Ground state of 7 particles with the logarithmic repulsion −ln r on a sphere under gravity

7 identical classical particles lie on the sphere ρ² + z² = 1, each with the energy U = (1 + z) (ρ is the distance from the z axis). Each of the 21 pairs adds v = −ln r, with r the straight-line distance. Enclose the lowest energy E₀ over all configurations.

Bounds are rounded outwards (lower ones down, upper ones up). Gaps come from the printed bounds.

The tangent in r² at r = 1.53 gives v ≥ 0.074732 − 0.2136r² (rounded outwards). All points lie in a ball of squared radius 1, so Σ_pairs r² ≤ 49, while U ≥ 0, and E₀ ≥ −8.90.

The best of 600 numerical descents (point group Cs), with its particles grouped by place on the meridian, and with distances and energies from the unrounded positions:
particles | ρ | z | azimuths φ (°) | nearest r | ΣU | Σv within
1 | 0.915 | 0.404 | 180 | 1.302 | 1.404 | 0
3 | 0.998 | 0.06 to 0.09 | 0 78 282 | 1.112 | 3.201 | −1.128
2 | 0.714 | −0.701 | 132 228 | 1.063 | 0.599 | −0.061
1 | 0.46 | −0.888 | 0 | 1.093 | 0.112 | 0
Pairs between rows add −1.507 (1 with 2), −0.528 (1 with 3), −0.635 (1 with 4), −2.532 (2 with 3), −0.755 (2 with 4), −0.177 (3 with 4). The total, verified and rounded up, gives E₀ ≤ −2.007.

Let K(x, x′) = Σ_m K_m(s, s′) cos m(φ − φ′), s being the place on the meridian. If each K_m is a positive semidefinite form in a few functions of s, then Σ_ij K, with i = j included, is a sum of squares. Subtracting it and sharing the one-body terms among the pairs gives E₀ ≥ 21 min [v − 2K(x, x′) + W(x) + W(x′)] with W = [U − K(x, x)]/6. With functions adapted to the trial configuration above, a semidefinite program picks K at sampled positions, and the minimum is then bounded rigorously on small cells that cover all positions. Its dual, the relaxed optimum, is a pair distribution that no configuration need have. The table gives its (uncertified) particle count and mean z in zones cut midway between the rows above, omitting zones with under 0.01 and merging neighbours whose means nearly coincide. Gaps are relative to 7a|v′(a)| = 7.00, with a = 1.11 the median nearest distance.
functions for m = 0, 1, … | relaxed optimum | lower bound | gap | seconds
3 1 | 0.73 at 0.43, 3.59 at −0.19, 2.66 at −0.64, 0.02 at −0.94 | −3.03 | 15% | 4.0
4 2 1 | 1.6 at 0.62, 0.13 at 0.09, 5.26 at −0.54, 0.01 at −0.94 | −2.250 | 3.5% | 4.1
6 3 3 1 1 | 1.2 at 0.56, 2.78 at −0.07, 1.82 at −0.63, 1.2 at −0.88 | −2.077 | 1.0% | 4.6
8 6 4 3 2 1 1 | 3.74 at 0.2, 3.26 at −0.74 | −2.032 | 0.36% | 4.8
10 8 7 6 4 4 3 2 1 | 3.73 at 0.2, 3.27 at −0.74 | −2.028 | 0.30% | 5.0

Of the best kernel's gap of 0.021 (with shares from unrounded values), 42% is the trial's Σ_ij K, led by m = 1 (18%), m = 0 (10%), m = 3 (9%) and m = 2 (4%). Passing from sampled positions to whole cells loses 4%, and the rest is pairs above the minimum.

The number n of particles with z > cos(13π/16) ≈ −0.831 is 6 in the trial and 6.83 in the best kernel's relaxed optimum. Adding up the table's zones by their means would give 7.00, but the cut runs through a zone. Once n is fixed, pairs with two, one or no particles there can have separate minima. For n = 6 a new kernel gives 15 × (−0.096535) + 6 × (−0.096453) ≥ −2.027. One more kernel is made for n = 0 to 5 together and one for n = 7 (16 s in all), and each n takes the best bound from any kernel, the earlier ones included:
n | E, at least
0 to 1 | −2.001
2 | −2.008
3 | −2.014
4 | −2.020
5 | −2.025
6 | −2.027
7 | −2.028
Bounds above −2.007 rule out all but n = 2 to 7 for a ground state. In all, −2.028 ≤ E₀ ≤ −2.007, a gap of 0.30% against the tangent's 98%.